Diffusion coefficient of an exclusion process with longer or concerted jumps

Each site of an infinite chain is empty (0) or holds a particle (1). Strings of adjacent sites change at these rates:
0100 ⇌ 0010: 1 both ways
1101 ⇌ 1011: 2 both ways
1110 ⇌ 0111: 2 both ways
In equilibrium the sites are independent, and 0, 1 have probabilities 1/2, 1/2. Particles are conserved, so there is no gap: if nothing else is conserved, hydrodynamics predicts that a wave of small wave number k relaxes at the rate Dk². Bound the Green–Kubo coefficient D.

Bounds are rounded outwards (lower ones down, upper ones up). Percentages come from the printed bounds, and the one after “at least” is rounded down.

The density is 1/2, and the particle number's variance per site is χ = 1/4. By the Varadhan–Spohn formula, Dχ is the infimum of ΣPc(d + δG)². The sum is over the forward moves, of probability P, rate c and particle displacement d, and δG is the change in any weighted count G of local patterns. G = 0 gives Dχ ≤ (1/16) + (1/16)(2) + (1/16)(2)(9) = 21/16, so D ≤ 21/4.

Upper bounds. Let N count a pattern, with * for any site. Scaling one count optimally removes b²/A, where b = ΣPc·d·δG and A = ΣPc·δG². For G = N(1*11) − N(11*1), the flux Pc splits by (d, δG) as (1, 0): 27/256, (1, 1): 9/128, (1, 2): 3/256, (3, −2): 1/512, (3, −1): 3/128, (3, 0): 19/256, (3, 1): 3/128, (3, 2): 1/512. The distinct gains from a pattern of up to 4 sites that contains no 0, alone or less its mirror image:
G | b | A | D ≤
N(1*11) | 3/64 | 3/16 | 5.204
N(1*11) − N(11*1) | 3/32 | 23/128 | 5.055

Lower bounds. Take other reversible rates a, of either sign, on the same moves, such that forward minus backward rates in a window equal h(window less its last site) − h(window less its first). Then ΣPa·δG = 0 for every G, and Cauchy–Schwarz gives Dχ ≥ (ΣPad)²/Σ(Pa²/c).
With each rule padded to 4 sites, take a = 1 for 1110→0111, and otherwise 0. Then h = [111], where brackets test a pattern. So Dχ ≥ (3/16)²/(1/32), and D ≥ 9/2.
With each rule padded to 6 sites, take a = 1 for 001000→000100, 1 for 001001→000101, 1 for 101000→100100, 1 for 101001→100101, −1 for 011010→010110, 2 for 011011→010111, 2 for 111010→110110, 5 for 111011→110111, 18 for 011100→001110, 15 for 011101→001111, 15 for 111100→101110, 12 for 111101→101111. Then h = [**1**] − [**11*] + [*1*1*] − [*11**] + 18[*111*] − 3[*1111] + 3[1*111] − 3[11*11] + 3[111*1] − 3[1111*]. So Dχ ≥ (3)²/(15/2), and D ≥ 24/5.

Optimizing over all patterns, or all such rates, within a window:
sites | independent choices of a | D ≥ | D ≤ | seconds
2 | – | – | 5.250 | <0.01
3 | – | – | 5.250 | <0.01
4 | 2 | 4.500 | 5.055 | <0.01
5 | – | – | 5.038 | 0.01
6 | 3 | 4.800 | 5.002 | 0.1
7 | – | – | 4.987 | 0.2
8 | 6 | 4.843 | 4.975 | 1
10 | 15 | 4.869 | – | 1

So 4.869 ≤ D ≤ 4.975, a width of 2.1% of the upper bound. The uncorrelated estimate G = 0 is too high by at least 5.5%. With the same rates at other densities (a on 8 sites, G on 7):
density | bound from G = 0 | D ≥ | D ≤
1/10 | 1.010 | 0.9698 | 0.9740
1/4 | 1.813 | 1.614 | 1.652
3/4 | 11.32 | 11.07 | 11.20
9/10 | 16.21 | 16.15 | 16.19